A strict-correlation bound on the ground state of two electrons hopping on 12 sites of a triangular lattice

A finite lattice model has two spin-polarized electrons, at most one per site. Along two unit vectors at 60°, the sites are A (1,0), B (3,0), C (4,0), D (1,1), E (2,1), F (3,1), G (4,1), H (0,2), J (1,2), K (2,2), L (3,2), M (1,3):

  A   B C
   D E F G
  H J K L
     M

The Coulomb pair energy 60/r is rounded to w = 60, 35, 30, 23, 20, 17, 17 at squared distances r² = 1, 3, 4, 7, 9, 12, 13. With n_i counting the particles on site i, the Hamiltonian is Ĥ = T + W, where W is the total repulsion and T hops with amplitude −t = −3 along the bonds AD, BC, BE, BF, CF, CG, DE, DH, DJ, EF, EJ, EK, FG, FK, FL, GL, HJ, JK, JM, KL, KM. E₀ is its lowest eigenvalue.

Bounds are rounded outwards (lower ones down, upper ones up). Gaps come from the printed numbers.

The pair energies are
   B  C  D  E  F  G  H  J  K  L  M
A 30 20 60 35 23 17 35 30 23 17 20
B    60 35 60 60 35 23 30 35 30 23
C       23 35 60 60 17 23 30 35 20
D          60 30 20 60 60 35 23 30
E             60 30 35 60 60 35 35
F                60 23 35 60 60 30
G                   17 23 35 60 23
H                      60 30 20 35
J                         60 30 60
K                            60 60
L                               35

Upper bounds. Without hopping, a best configuration (list of occupied sites) is AG, with repulsion 17, so E₀ ≤ 17. A trial vector from diagonalizing 66 states gives E₀ ≤ 5.84, with ⟨n⟩ = A 0.13, B 0.04, C 0.26, D 0.26, E 0.02, F 0.15, G 0.38, H 0.41, J 0.15, K 0.03, L 0.14, M 0.02 (rounding makes them total 1.99). Gaps are relative to the 11.16 that hopping gains.

Lower bounds. For any potential u, Ĥ = (T + Σ u_i n_i) + (W − Σ u_i n_i). The first part describes free fermions, and is at least the sum of its lowest filled levels, which are rounded down here. The second is classical, and is at least its minimum over the 66 configurations.
1. Take u = 0. The filled levels sum to −12.22 − 7.88 = −20.10. The classical minimum is 17, at AG (tied with AL, CH and GH). So E₀ ≥ −3.10 (gap 80%).
2. Take the mean field of the trial occupations, Σ_{j≠i} w_ij ⟨n_j⟩, rounded and shifted: u = (5, 22, 10, 17, 33, 28, 4, 0, 24, 26, 16, 11). The filled levels sum to −1.13 + 1.22 = 0.09. The classical minimum is 35 − 52 = −17, at FJ. So E₀ ≥ −16.91 (gap 204%).
3. Maximize over u, which is Kohn–Sham theory with the strictly correlated functional, and round: u = (0, 8, 4, 6, 16, 10, 3, 2, 8, 12, 6, 4). The filled levels sum to −4.38 − 2.87 = −7.25. The classical minimum is 23 − 12 = 11, at AK (tied with AL, BM, CH, CJ, DG, DL, EG and FH). So E₀ ≥ 3.75 (gap 19%).

Before u is rounded, mixtures of the free ground states and of the classical minima share one density, A 0.20, B 0.07, C 0.24, D 0.26, E 0.05, F 0.19, G 0.30, H 0.26, J 0.17, K 0.07, L 0.13, M 0.07 (uncertified; rounding makes them total 2.01). The determinant of the filled levels is itself a trial state, with energy at most 7.3. The gap of 2.09 has two sources: the trial vector lies 0.66 above step 3's sum of levels and 1.43 above its classical minimum. Eight of the vector's likeliest configurations are
configuration | repulsion W | Σu | W − Σu above its minimum | probability
GH | 17 | 5 | 1 | 0.144
CH | 17 | 6 | 0 | 0.114
DG | 20 | 9 | 0 | 0.111
FH | 23 | 12 | 0 | 0.073
GJ | 23 | 11 | 1 | 0.062
CD | 23 | 10 | 2 | 0.058
CJ | 23 | 12 | 0 | 0.050
HL | 20 | 8 | 1 | 0.049

Changing the hopping, with u optimized anew and each gap relative to that hopping's gain:
t | E₀ ≥, with u = 0 | E₀ ≥, best u | E₀ ≤ | gap
1 | 10.3 | 14.24 | 14.83 | 27%
3 | −3.1 | 3.75 | 5.84 | 19%
10 | −50.0 | −40.71 | −36.53 | 7.8%
30 | −183.9 | −173.39 | −168.21 | 2.8%
100 | −652.7 | −641.67 | −635.99 | 0.87%